Density-matrix bounds for FCSi⁻ as the orbital space grows

The model geometry is linear, with these bond lengths in Å: C–F 1.33; Si–C 1.65. H(M) is the Coulomb Hamiltonian of 6 electrons in the 3 highest filled orbitals of restricted Hartree–Fock/cc-pVDZ and the first M − 3 of their MP2 natural virtual orbitals, with 12 inner orbitals (8 a₁, 2 b₁, 2 b₂) kept full. This finite model is defined by its integrals in double precision, and its lower bounds say nothing about the continuum.

Orbitals (C2v labels; main atomic weights; outer means beyond the valence shells):
1 (a₁): σ on Si; Si 3s 51%, Si 3p 40%
2 (b₁), 3 (b₂): π(Si–C); C 2p 48%, Si 3p 45%
4 (b₁), 5 (b₂): π*(Si–C); Si 3p 53%, C 2p 43%
6 (a₁): σ*(Si–C); Si 3p 46%, C 2s 26%, non-valence 14%
7 (a₁), 8 (a₂): outer Si dδ
9 (a₁): outer σ
10 (b₁), 11 (b₂), 12 (b₁), 13 (b₂): outer π
14 (a₁): partly outer σ
15 (a₁): outer σ

E(M) is its lowest singlet eigenvalue, in millihartree (mEh) from the Hartree–Fock determinant Φ, at −426.1222 hartree. How tight are the lower bounds at M = 5, 6, 8, 9, 11, 14 and 15, and does a bound for one space hold in the next?

Energy bounds are rounded outwards (lower ones down, upper ones up), and the tabulated MP2, CCSD and CCSD(T) energies towards E. The gaps and percentages that follow come from the printed numbers.

⟨H⟩ is linear in the one- and two-electron density matrices (the moments), so its minimum under conditions that every state obeys is a lower bound, here certified in interval arithmetic. The minimizing moments are called the optimum. With annihilators a, occupations n = a†a and their total N, ⟨B†B⟩ ≥ 0 for any linear combination B of monomials aa (D), a†a† (Q) or a†a (G). For aaa (T1) or a†aa (T2), the three-electron terms cancel in ⟨B†B + BB†⟩ ≥ 0. The moments are spin-invariant, and obey the sum rules ⟨X(N − 6)⟩ = ⟨XS_z⟩ = 0 for X = 1 or a†a.

The MP2 occupations of orbitals 4 to 15 are 0.065, 0.065, 0.019, 0.0076, 0.0076, 0.0052, 0.0048, 0.0048, 0.0042, 0.0042, 0.0035, 0.0016. Full CI gives the trial states Ψ, which are numerically exact.
M | determinants | totally symmetric singlet functions | distinct moments | E ≤
5 | C(5,3)² = 100 | 18 | 70 | −64.791
6 | C(6,3)² = 400 | 55 | 120 | −78.931
8 | C(8,3)² = 3,136 | 318 | 319 | −98.337
9 | C(9,3)² = 7,056 | 672 | 498 | −101.325
11 | C(11,3)² = 27,225 | 2,345 | 1,039 | −118.656
14 | C(14,3)² = 132,496 | 10,536 | 2,617 | −132.89
15 | C(15,3)² = 207,025 | 16,174 | 3,453 | −135.98

Lower bounds, each with its gap over the correlation energy −E(M) and its seconds (– was not run):
M | DQ | DQG | DQG+T1 | DQG+T1+T2
5 | −224.3 (246%, 0.03) | −68.19 (5.2%, 0.03) | −67.07 (3.5%, 0.04) | −65.543 (1.2%, 0.1)
6 | −426 (440%, 0.02) | −86.04 (9.0%, 0.04) | −82.05 (4.0%, 0.07) | −79.647 (0.91%, 0.2)
8 | −518 (427%, 0.05) | −112.92 (15%, 0.1) | −107.31 (9.1%, 0.2) | −99.445 (1.1%, 2.4)
9 | −522 (415%, 0.2) | −116.59 (15%, 0.3) | −111.33 (9.9%, 0.8) | −102.451 (1.1%, 4.8)
11 | −623 (425%, 1.1) | −134.59 (13%, 4.2) | −132.03 (11%, 3.2) | −119.583 (0.78%, 34)
14 | −676 (409%, 68) | −149.43 (12%, 39) | −147.69 (11%, 116) | –
15 | −684 (403%, 30) | −152.90 (12%, 75) | – | –

At M = 5 (moments are uncertified), the DQG optimum violates T1, for example on orbitals 1 [σ on Si], 2 [π(Si–C)] and 4 [π*(Si–C)]. Take B₁ = a₄↑a₁↓a₁↑ and B₂ = a₄↑a₂↓a₂↑ (braces are anticommutators).
rounded mean of | Ψ | DQG
{B₁†, B₁} = n₁↑n₁↓n₄↑ + (1−n₁↑)(1−n₁↓)(1−n₄↑) = 1 − n₁↑ − n₁↓ − n₄↑ + n₁↑n₁↓ + n₁↑n₄↑ + n₁↓n₄↑ | 0.0437 | 0.0413
{B₂†, B₂} = n₂↑n₂↓n₄↑ + (1−n₂↑)(1−n₂↓)(1−n₄↑) | 0.0043 | 0.0015
{B₁†, B₂} = [n₄↑ + (1−n₄↑)]a†₁↑a†₁↓a₂↓a₂↑ = a†₁↑a†₁↓a₂↓a₂↑ | 0.0103 | 0.0123
In the last column the cross term's size exceeds the Cauchy–Schwarz limit √(0.0413×0.0015) = 0.0079. For B = B₁ − 3B₂, ⟨B†B + BB†⟩ = 0.0413 + 9×0.0015 − 6×0.0123 = −0.0190, against 0.0206 in Ψ. Alone, this 2×2 block gains next to nothing.

At M = 5, the DQG optimum violates T2, for example on orbitals 2, 3 [π(Si–C)] and 4, 5 [π*(Si–C)]. Take B₁ = a†₂↓a₃↓a₃↑ and B₂ = a†₄↓a₅↑a₃↓.
rounded mean of | Ψ | DQG
{B₁†, B₁} = (1−n₂↓)n₃↑n₃↓ + n₂↓(1−n₃↑)(1−n₃↓) = n₂↓ − n₂↓n₃↑ − n₂↓n₃↓ + n₃↑n₃↓ | 0.0466 | 0.0531
{B₂†, B₂} = n₃↓(1−n₄↓)n₅↑ + (1−n₃↓)n₄↓(1−n₅↑) | 0.0114 | 0.0053
{B₁†, B₂} = −[n₃↓ + (1−n₃↓)]a†₃↑a†₄↓a₅↑a₂↓ = −a†₃↑a†₄↓a₅↑a₂↓ | 0.0181 | 0.0219
In the last column the cross term's size exceeds the Cauchy–Schwarz limit √(0.0531×0.0053) = 0.0168. For B = B₁ − 2B₂, ⟨B†B + BB†⟩ = 0.0531 + 4×0.0053 − 4×0.0219 = −0.0133, against 0.0198 in Ψ. Alone, this 2×2 block gives E ≥ −68.14, closing 1.5% of the gap.

At M = 6, the DQG optimum violates T2, for example on orbitals 2, 3 [π(Si–C)] and 4 [π*(Si–C)]. Take B₁ = a†₃↓a₃↑a₂↑ and B₂ = a†₄↓a₄↑a₂↑.
rounded mean of | Ψ | DQG
{B₁†, B₁} = n₂↑n₃↑(1−n₃↓) + (1−n₂↑)(1−n₃↑)n₃↓ = n₃↓ + n₂↑n₃↑ − n₂↑n₃↓ − n₃↑n₃↓ | 0.009 | 0.007
{B₂†, B₂} = n₂↑n₄↑(1−n₄↓) + (1−n₂↑)(1−n₄↑)n₄↓ | 0.003 | 0.000
{B₁†, B₂} = [n₂↑ + (1−n₂↑)]a†₃↑a†₄↓a₄↑a₃↓ = a†₃↑a†₄↓a₄↑a₃↓ | 0.004 | 0.008
In the last column B₂ has a mean square of about zero, which by Cauchy–Schwarz leaves no room for such a cross term. For B = B₁ − B₂, ⟨B†B + BB†⟩ = 0.007 + 0.000 − 2×0.008 = −0.009, against 0.004 in Ψ. Alone, this 2×2 block gives E ≥ −85.88, closing 2.3% of the gap.

At M = 8, the DQG optimum violates T1, for example on orbitals 1 [σ on Si], 2, 3 [π(Si–C)] and 4, 5 [π*(Si–C)]. Take B₁ = a₅↑a₃↑a₁↑ and B₂ = a₄↑a₂↑a₁↑.
rounded mean of | Ψ | DQG
{B₁†, B₁} = n₁↑n₃↑n₅↑ + (1−n₁↑)(1−n₃↑)(1−n₅↑) = 1 − n₁↑ − n₃↑ − n₅↑ + n₁↑n₃↑ + n₁↑n₅↑ + n₃↑n₅↑ | 0.0020 | 0.0014
{B₂†, B₂} = n₁↑n₂↑n₄↑ + (1−n₁↑)(1−n₂↑)(1−n₄↑) | 0.0020 | 0.0014
{B₁†, B₂} = [n₁↑ + (1−n₁↑)]a†₃↑a†₅↑a₄↑a₂↑ = a†₃↑a†₅↑a₄↑a₂↑ | −0.0017 | −0.0032
In the last column the cross term's size exceeds the Cauchy–Schwarz limit √(0.0014×0.0014) = 0.0014. For B = B₁ + B₂, ⟨B†B + BB†⟩ = 0.0014 + 0.0014 − 2×0.0032 = −0.0036, against 0.0006 in Ψ. Alone, this 2×2 block gives E ≥ −112.84, closing 0.5% of the gap.

The best bounds enclose the fall in E at each step. The last two columns name the first trial state that lies below the smaller space's lower bound.
step | at least | at most | undercuts DQG | undercuts DQ
5 → 6 | −65.543 − (−78.931) = 13.388 | −64.791 − (−79.647) = 14.856 | M = 6 | none here
6 → 8 | −79.647 − (−98.337) = 18.69 | −78.931 − (−99.445) = 20.514 | M = 8 | none here
8 → 9 | −99.445 − (−101.325) = 1.88 | −98.337 − (−102.451) = 4.114 | M = 11 | none here
9 → 11 | −102.451 − (−118.656) = 16.205 | −101.325 − (−119.583) = 18.258 | M = 11 | none here
11 → 14 | −119.583 − (−132.89) = 13.307 | −118.656 − (−147.69) = 29.034 | M = 15 | none here
14 → 15 | −147.69 − (−135.98) = −11.71, but 0 since the spaces are nested | −132.89 − (−152.90) = 20.01 | none here | none here
So a bound does not carry over: the best one for M = 5, 6, 8, 9 or 11 is provably false in the next space.

Floating-point approximations, and the side of E(M) on which the bounds put them:
M | MP2 | CCSD | CCSD(T)
5 | −52.4 above | −63.57 above | −63.93 above
6 | −69.6 above | −77.18 above | −77.70 above
8 | −85.9 above | −95.9 above | −96.96 above
9 | −88.4 above | −98.9 above | −99.95 above
11 | −99.8 above | −113.3 above | −117.36 above
14 | −113.2 above | −127.1 above | −131.55 above
15 | −115.8 above | −129.8 above | −134.70 above
With all 31 virtual orbitals, MP2 gives −126.7.